Squares of differential operators for a quartic dispersion

(a) On the line, with p = −i d/dx, let H = p⁴ − (1/2)p² + 3x⁴ − 4x². Enclose E₀, the infimum of ⟨H⟩.
(b) As in (a), with H = p⁴ − p² + 3x⁴ − 4x².
(c) As in (a), with H = p⁴ − 2p² + 3x⁴ − 4x².

Bounds are rounded outwards (lower ones down, upper ones up). Gaps and percentages come from the rounded numbers as printed.

(a) H is real, so take ψ real. Products are reduced by parts: ∫fψψ′ = −½∫f′ψ², ∫fψ′ψ″ = −½∫f′ψ′² and ∫fψψ″ = ∫(½f″ψ² − fψ′²).

The squares
  ‖ψ″ + (1/4)ψ‖² = ⟨p⁴ − (1/2)p² + 1/16⟩
  3‖x²ψ − (2/3)ψ‖² = ⟨3x⁴ − 4x² + 4/3⟩
add up to ⟨H + 67/48⟩, so E₀ ≥ −67/48 > −1.396.

Mixing xψ′ into the squares does better:
  ‖ψ″ + (43/25)x²ψ + (46/25)xψ′ + (17/25)ψ‖² = ⟨p⁴ − (34/625)px²p − (16/5)p² + (1849/625)x⁴ − (4472/625)x² + 1657/625⟩
  (26/625)‖x²ψ + (11/13)xψ′ − (3/13)ψ‖² = ⟨(242/8125)px²p + (26/625)x⁴ − (78/625)x² + 84/8125⟩
  (8/325)‖xψ′ + (3/2)ψ‖² = ⟨(8/325)px²p + 6/325⟩
  (27/10)‖ψ′ + (148/135)xψ‖² = ⟨(27/10)p² + (10952/3375)x² − 74/25⟩
  (118/3375)‖xψ‖² = ⟨(118/3375)x²⟩
These add up to ⟨H − 7/25⟩, so E₀ ≥ 7/25 = 0.28.

The state e^(−x²/2) has ⟨p⁴⟩ = 3/4, ⟨p²⟩ = 1/2, ⟨x⁴⟩ = 3/4 and ⟨x²⟩ = 1/2, so E₀ ≤ 3/4 − 1/4 + 9/4 − 2 = 3/4 = 0.75.

The state (1 + x²/3)e^(−5x²/6) has ⟨p⁴⟩ = 1475/1476, ⟨p²⟩ = 145/246, ⟨x⁴⟩ = 423/820 and ⟨x²⟩ = 35/82, so E₀ ≤ 1475/1476 − 145/492 + 1269/820 − 70/41 = 4021/7380 < 0.545.

So 0.280 ≤ E₀ ≤ 0.545, a gap of 14% of the height above the least value of H's Weyl symbol (1.83). Numerically (uncertified) E₀ ≈ 0.4384. On the same scale the lower bounds −1.396 and 0.280 miss it by 100% and 8.7%, and the upper bounds 0.750 and 0.545 by 17% and 5.8%.

(b) The squares
  ‖ψ″ + (1/2)ψ‖² = ⟨p⁴ − p² + 1/4⟩
  3‖x²ψ − (2/3)ψ‖² = ⟨3x⁴ − 4x² + 4/3⟩
add up to ⟨H + 19/12⟩, so E₀ ≥ −19/12 > −1.584.

Mixing xψ′ into the squares does better:
  ‖ψ″ + (69/40)x²ψ + (37/20)xψ′ + (3/4)ψ‖² = ⟨p⁴ − (11/400)px²p − (67/20)p² + (4761/1600)x⁴ − (5589/800)x² + 21/8⟩
  (39/1600)‖x²ψ + (14/39)xψ′ − (10/13)ψ‖² = ⟨(49/15600)px²p + (39/1600)x⁴ − (51/800)x² + 11/520⟩
  (19/780)‖xψ′ + (15/19)ψ‖² = ⟨(19/780)px²p − 1/247⟩
  (47/20)‖ψ′ + (107/94)xψ‖² = ⟨(47/20)p² + (11449/3760)x² − 107/40⟩
  (19/3760)‖xψ‖² = ⟨(19/3760)x²⟩
These add up to ⟨H − 5/152⟩, so E₀ ≥ 5/152 > 0.032.

The state e^(−2x²/3) has ⟨p⁴⟩ = 4/3, ⟨p²⟩ = 2/3, ⟨x⁴⟩ = 27/64 and ⟨x²⟩ = 3/8, so E₀ ≤ 4/3 − 2/3 + 81/64 − 3/2 = 83/192 < 0.433.

The state (1 + 2x²/3)e^(−x²) has ⟨p⁴⟩ = 19/17, ⟨p²⟩ = 31/51, ⟨x⁴⟩ = 131/272 and ⟨x²⟩ = 29/68, so E₀ ≤ 19/17 − 31/51 + 393/272 − 29/17 = 203/816 < 0.249.

So 0.032 ≤ E₀ ≤ 0.249, a gap of 13% of the height above the least value of H's Weyl symbol (1.73). Numerically (uncertified) E₀ ≈ 0.1476. On the same scale the lower bounds −1.584 and 0.032 miss it by 100% and 6.7%, and the upper bounds 0.433 and 0.249 by 16% and 5.9%.

(c) The squares
  ‖ψ″ + ψ‖² = ⟨p⁴ − 2p² + 1⟩
  3‖x²ψ − (2/3)ψ‖² = ⟨3x⁴ − 4x² + 4/3⟩
add up to ⟨H + 7/3⟩, so E₀ ≥ −7/3 > −2.334.

Mixing xψ′ into the squares does better:
  ‖ψ″ + (43/25)x²ψ + (46/25)xψ′ + (23/25)ψ‖² = ⟨p⁴ − (34/625)px²p − (92/25)p² + (1849/625)x⁴ − (3956/625)x² + 1621/625⟩
  (26/625)‖x²ψ + (11/13)xψ′ − (7/13)ψ‖² = ⟨(242/8125)px²p + (26/625)x⁴ − (94/625)x² + 252/8125⟩
  (8/325)‖xψ′ + (1/4)ψ‖² = ⟨(8/325)px²p − 3/650⟩
  (42/25)‖ψ′ + (17/14)xψ‖² = ⟨(42/25)p² + (867/350)x² − 51/25⟩
  (1/350)‖xψ‖² = ⟨(1/350)x²⟩
These add up to ⟨H + 29/50⟩, so E₀ ≥ −29/50 = −0.58.

The state e^(−3x²/4) has ⟨p⁴⟩ = 27/16, ⟨p²⟩ = 3/4, ⟨x⁴⟩ = 1/3 and ⟨x²⟩ = 1/3, so E₀ ≤ 27/16 − 3/2 + 1 − 4/3 = −7/48 < −0.145.

The state (1 + x²/2)e^(−x²) has ⟨p⁴⟩ = 105/83, ⟨p²⟩ = 55/83, ⟨x⁴⟩ = 537/1328 and ⟨x²⟩ = 127/332, so E₀ ≤ 105/83 − 110/83 + 1611/1328 − 127/83 = −501/1328 < −0.377.

So −0.580 ≤ E₀ ≤ −0.377, a gap of 11% of the height above the least value of H's Weyl symbol (1.86). Numerically (uncertified) E₀ ≈ −0.4735. On the same scale the lower bounds −2.334 and −0.580 miss it by 100% and 5.7%, and the upper bounds −0.145 and −0.377 by 18% and 5.2%.